Relaxation rate of a birth–death process with division

A count n = 0, 1, 2, … rises by one at rate b(n) = 6 + 0.25n (inflow + division) and falls by one at rate d(n) = 0.1n(n − 1)(n − 2) + 8n²/(n² + 9) (three-body loss + sigmoidal predation). Bound the generator's gap Δ, with no cut-off on n.

Bounds are rounded outwards (lower ones down, upper ones up), and the constant B in Hardy's inequality is rounded up. Percentages come from the printed bounds.

For any observable f, the differences f(n+1) − f(n) decay under a tridiagonal matrix whose row n is −d(n), a(n) = b(n) + d(n+1), −b(n+1). Constants drop out, so its lowest level is Δ. A positive trial vector with successive ratios v(n) gives Chen's Barta-type bound Δ ≥ inf κ(n), κ = a(n) − d(n)/v(n−1) − b(n+1)v(n).
With v = 1, κ = (6n⁶ + 6n⁵ + 97n⁴ − 16n³ + 337n² + 2250n + 990)/[20(n² + 9)(n² + 2n + 10)], and runs 0.55, 1.41, 1.89, 2.67, 4.11, 6.27, …. Its least value is at n = 0, so Δ ≥ 11/20.

From π(n+1)/π(n) = b(n)/d(n+1), the equilibrium π runs 0.010, 0.075, 0.19, 0.27, 0.24, 0.14, 0.056, 0.015, 0.0029, …, with median 3. Hardy's inequality gives Δ ≥ 1/(4B), where B is the largest product of a tail's probability and the resistance Σ1/(πb) between it and the median. From the unrounded π, the largest on each side are 0.0848 × 2.95 for n ≤ 1 and 0.457 × 0.552 for n ≥ 4. So Δ ≥ 1/(4 × 0.253) ≥ 0.988.

To force κ ≥ x, take p(n) = b(n+1)v(n) from the pivots p(n) = a(n) − x − b(n)d(n)/p(n−1). Long values of b, d and a are shown to five digits, but used unrounded:
n | b | d | a | p at x = 2.89, rounded down | at 2.9, up
0 | 6 | 0 | 6.8 | 3.91 | 3.9
1 | 6.25 | 0.8 | 453/52 | 4.542 | 4.53
2 | 6.5 | 32/13 | 11.1 | 4.687 | 4.668
3 | 6.75 | 4.6 | 14.27 | 4.755 | 4.719
4 | 7 | 7.52 | 321/17 | 4.921 | 4.828
5 | 7.25 | 202/17 | 25.65 | 5.253 | 4.907
6 | 7.5 | 18.4 | 2045/58 | 6.097 | 4.236
7 | 7.75 | 805/29 | 48.364 | 10.18 | −5.322
8 | 8 | 40.614 | 65.6 | – | –
As p(7) ≥ b(8), continue with v = 1. Then κ(8 + j) − 2.89 ≥ (15j⁶ + 735j⁵ + 15098j⁴ + 166007j³ + 1026233j² + 3366432j + 4548510)/[50(j² + 16j + 73)(j² + 18j + 90)] ≥ 0, so Δ ≥ 2.89. The pivot −5.322 shows that a finite block has a level at or below 2.9, so Δ ≤ 2.9.

The same two tests, with x optimized:
pivots kept | tail v | Δ ≥ | Δ ≤ | width over the best upper bound | seconds
2 | 1 | 1.30 | 5.33 | 139% | 0.2
3 | 1 | 1.69 | 4.33 | 91% | 0.2
5 | 1 | 2.58 | 3.20 | 21% | 0.2
6 | 1 | 2.814 | 2.990 | 6.1% | 0.2
8 | 1 | 2.8923 | 2.8974 | 0.18% | 0.2
9 | 1 | 2.89389 | 2.89443 | 0.019% | 0.2
11 | 1 | 2.89405 | 2.89406 | <0.001% | 0.2

So 2.89405 ≤ Δ ≤ 2.89406, a width of under 0.001% of the upper bound. Hardy reaches 34% of that bound, and v = 1 reaches 19%. The test function n has ⟨b⟩/Var n ≈ 6.85/2.06, about 1.15 times that bound (uncertified).